Enclosing the natural occupation numbers of the isoalloxazine radical anion

The isoalloxazine radical anion, C₁₀H₆N₄O₂⁻, has the SMILES O=c1nc2[nH]c3ccccc3nc-2c(=O)[nH]1 when neutral, whose order numbers its heavy atoms. It is held planar, with these (y, z) in Å: O1 (−1.49, 4.71), C2 (−0.88, 3.63), N3 (−1.49, 2.40), C4 (−0.70, 1.33), N5 (−1.35, 0.11), C6 (−0.68, −1.11), C7 (−1.35, −2.33), C8 (−0.63, −3.53), C9 (0.77, −3.50), C10 (1.44, −2.29), C11 (0.76, −1.05), N12 (1.45, 0.12), C13 (0.73, 1.28), C14 (1.42, 2.57), O15 (2.63, 2.76), N16 (0.53, 3.65). Hydrogens lie on the outer bisectors, with N–H = 1.01 Å and C–H = 1.09 Å. Ĥ is the Coulomb Hamiltonian of 19 π electrons (92 more are frozen) in 11 orbitals: π₁² π₂² π₃² π₄² π₅² π₆² π₇² π₈² π₉² π₁₀¹ of Hartree–Fock (ROHF) in 6-31G, and the lowest of the 6 virtual π combinations closest to the STO-3G space. Its rounded integrals define a finite-basis problem, not the continuum one. Energies are in mEh, with totals counted from E(ROHF) = −749.443 Eh. The spin-averaged Fock levels are π₁ −506, π₂ −461, π₃ −405 (23% on O15), π₄ −382, π₅ −325, π₆ −281 (22% on N3), π₇ −263 (41% on N16), π₈ −220 (29% on C7), π₉ −180 (26% on N3), π₁₀ 47 (56% on N12) and π₁₁ 310 (22% on C4). Percentages are uncertified weights of orbitals on atoms and, below, of vectors in excitations i → a of the ROHF determinant (only the largest are listed).

ψ is the lowest of 440 ²A″ states (in Cs), and n₁ ≥ … ≥ n₁₁ are the eigenvalues of its spin-summed one-electron density matrix. Given sharp floors L under its energy and β under the next level, bound them from the energies E and occupations of trial states φ: Ritz vectors in the Hartree–Fock determinant's Krylov spaces. Bounds are rounded outwards. Widths are taken from the printed bounds; other table entries, intermediate steps and diagnostics use unrounded values.

The margin (±) from Weyl's inequality is rounded up.

The second ²A″ level (77% π₁₀ → π₁₁), rounded down, is β = 165. A verified Cholesky factorization of Ĥ − β plus a rank-one term proves that only ψ lies below it (this step needs the whole matrix, and is not timed below). A converged Temple bound gives L ≈ −9.149. By Eckart, the angle between φ and ψ has sin²θ ≤ (E − L)/(β − L). Half of any orbital's occupation is a probability, sin²α, and no measurement separates two states by more than their angle, so α moves by at most θ. By min–max this holds for each n_k.

Krylov 4 lies 0.057277 above L, so θ ≤ arcsin √(0.057277/174.149) ≈ 0.01814. Its n₁₁ = 0.0170 has α = 0.0922, so ψ's lies between 2 sin²(0.0922 − θ) and 2 sin²(0.0922 + θ), in [0.010, 0.025]. Its n₉ = 1.9900 has α = 1.5000, so ψ's lies between 2 sin²(1.5000 − θ) and 2 sin²(1.5000 + θ), in [1.984, 1.995]. Weyl's inequality with the trace distance gives only n₁₁ = 0.0170 ± 0.0363, which does not even prove it positive. The last column divides by the uncertified true n₁₁ = 0.0171.
φ | dimension | ms to find φ | E − L | θ ≤ | true θ (uncertified) | n₉ of φ | of ψ | n₁₁ of φ | of ψ | width/n₁₁
ROHF | 1 | <0.1 | 9.15 | 0.232 | 0.11 | 2 | [1.894, 2] | 0 | [0, 0.106] | 6.2
Krylov 2 | 2 | 0.5 | 1.01 | 0.0762 | 0.043 | 1.9946 | [1.967, 2] | 0.0135 | [0, 0.050] | 2.9
Krylov 4 | 4 | 1 | 0.0573 | 0.0182 | 0.015 | 1.9900 | [1.984, 1.995] | 0.0170 | [0.010, 0.025] | 0.88
Krylov 6 | 6 | 1 | 0.00948 | 0.00738 | 0.0058 | 1.9901 | [1.9879, 1.9921] | 0.0170 | [0.0144, 0.0199] | 0.32
Krylov 8 | 8 | 2 | 0.00114 | 0.00257 | 0.0020 | 1.9902 | [1.9894, 1.9909] | 0.0171 | [0.0161, 0.0181] | 0.12

With Krylov 8's θ ≤ 0.00257:
occupation | φ's natural orbital | in φ | α | in ψ
n₁ | 35% π₁ | 1.9999 | 1.5634 | [1.99980, 1.99996]
n₂ | 30% π₃ | 1.9998 | 1.5615 | [1.99971, 1.99991]
n₃ | 83% π₇ | 1.9997 | 1.5579 | [1.99952, 1.99979]
n₄ | 46% π₂ | 1.9994 | 1.5532 | [1.99918, 1.99955]
n₅ | 32% π₆ | 1.9989 | 1.5468 | [1.99859, 1.99909]
n₆ | 28% π₄ | 1.9982 | 1.5408 | [1.99787, 1.99850]
n₇ | 73% π₅ | 1.9979 | 1.5385 | [1.99757, 1.99824]
n₈ | 68% π₈ | 1.9948 | 1.5197 | [1.9942, 1.9953]
n₉ | 54% π₉ | 1.9902 | 1.5007 | [1.9894, 1.9909]
n₁₀ | 100% π₁₀ | 1.0042 | 0.7875 | [0.999, 1.010]
n₁₁ | 100% π₁₁ | 0.0171 | 0.0925 | [0.0161, 0.0181]

Between 0.02 and 1.98, a common rule for choosing active orbitals, lies n₁₀, and provably no others. Lowering L by 0.1 would widen n₁₁ to [0.009, 0.028], by 1 to [0.0005, 0.0561] and by 10 to [0, 0.208].